Saturation field of competing exchange on a planar tiling (3².4⁴; 3.4²; 4⁴), J = (1, 1, 1, −2)

Spins 1/2 sit on an infinite planar tiling with the polygons (3².4⁴; 3.4²; 4⁴) around its vertices. Its 2D cell has ten sites (A1 to A4, B1, B2, C1 to C4), and B2(0,−1) is B2 shifted by (0,−1) cells. Each cell's 22 bonds form four symmetry classes:
class 1, J₁ = 1: A1–B1, A1–B2, A2–B1, A2–B2(0,−1), A3–B1(0,1), A3–B2(1,0), A4–B1(−1,0), A4–B2 (making a connected net)
class 2, J₂ = 1: A1–A3, A2–A4 (making dimers)
class 3, J₃ = 1: A1–C1, A2–C2(0,−1), A3–C3(1,1), A4–C4(−1,0) (making dimers)
class 4, J₄ = −2: A1–C2, A1–C4, A2–C1, A2–C3, A3–C2, A3–C4, A4–C1, A4–C3 (making squares)
H = Σ J Sᵢ·Sⱼ − h Σ Sᶻᵢ counts each bond once, with ħ = 1. Bound h*, the least h at which the fully polarized state is a ground state.

Bounds are rounded outwards (lower ones down, upper ones up). Gaps come from the printed bounds.

Let p₁, p₂, p₃, p₄ average the singlet projector Π = 1/4 − S·S by class, and n average ν = 1/2 − Sᶻ. A cell's energy exceeds the polarized state's by −8p₁ − 2p₂ − 4p₃ + 16p₄ + 10hn. Since 0 ≤ Πᵢⱼ ≤ νᵢ + νⱼ, and the antiferromagnetic couplings sum to 4 at A1, 4 at B1 and 1 at C1, h* ≤ 4.

Give a magnon, or one flipped spin, the amplitudes u = −3, −3, −3, −3, 8, 8, −1, −1, −1, −1 on A1, A2, A3, A4, B1, B2, C1, C2, C3, C4 in every cell. A bond's Π is then (Δu)²/2, and by class Σ(Δu)² is 8 × 11² = 968, 0, 4 × 2² = 16 and 8 × 2² = 32. So h* ≥ (968 + 16 − 2 × 32)/(2 × 168) = 115/42 > 2.738.

A search for compact bound states of two, three or four magnons found none that beats one magnon.

Spread the coefficients of −8p₁ − 2p₂ − 4p₃ + 16p₄ + 10hn over a cluster to make an operator W, perhaps with added terms whose weights cancel over equivalent places. If W ≥ 0, then summing its symmetry copies shows that no state lies below the polarized one, so h* ≤ h. Here is one of 12 clusters tried with tuned weights, the best trade-off of bound and simplicity in its size range:
I, A1 with four of its six neighbours and two further sites: A1, A3, C1, B1, B2, A2, A4
The table has the best h at which a search by Newton's method certified each, to 0.001, with the number of free weights in brackets.
cluster | sites | equal weights | tuned weights | added pair terms | added three-site terms | gap relative to 2.738 | seconds
I | 7 | 5.305 | 2.739 (4) | 2.739 (10) | 2.739 (14) | 0.037% | 1

At h = 2.74, number the sites of I from 1 to 7 and share out these weights evenly:
Π, class 1, total −8: −1.6 over 1–4, 1–5; −6.4 over 4–6, 5–7
Π, class 2, total −2: 0.2 over 1–2; −2.2 over 6–7
Π, class 3, total −4: −4 over 1–3
Π, class 4, total 16: 16 over 3–6, 3–7
ν, A sites, total 10.96: 4.26 over 1; 0 over 2; 6.7 over 6, 7
ν, B sites, total 5.48: 5.48 over 4, 5
ν, C sites, total 10.96: 10.96 over 3
With 1 to 6 flipped spins, W's lowest levels are 0.0014, 0.068, 0.17, 2.6, 9.9, 17, and no other sector of flipped spins goes below the least of them. Interval Cholesky factorization proves W ≥ 0.0014 outside the polarized state, where it vanishes, so h* ≤ 2.74. The table's 2.739 comes from a separate certificate at that h, with the weights tuned to seven decimals.

The best upper bound is the table's entry for I with tuned weights, whose certificate isn't printed. So 2.738 ≤ h* ≤ 2.739. The two sides are only 0.001 apart.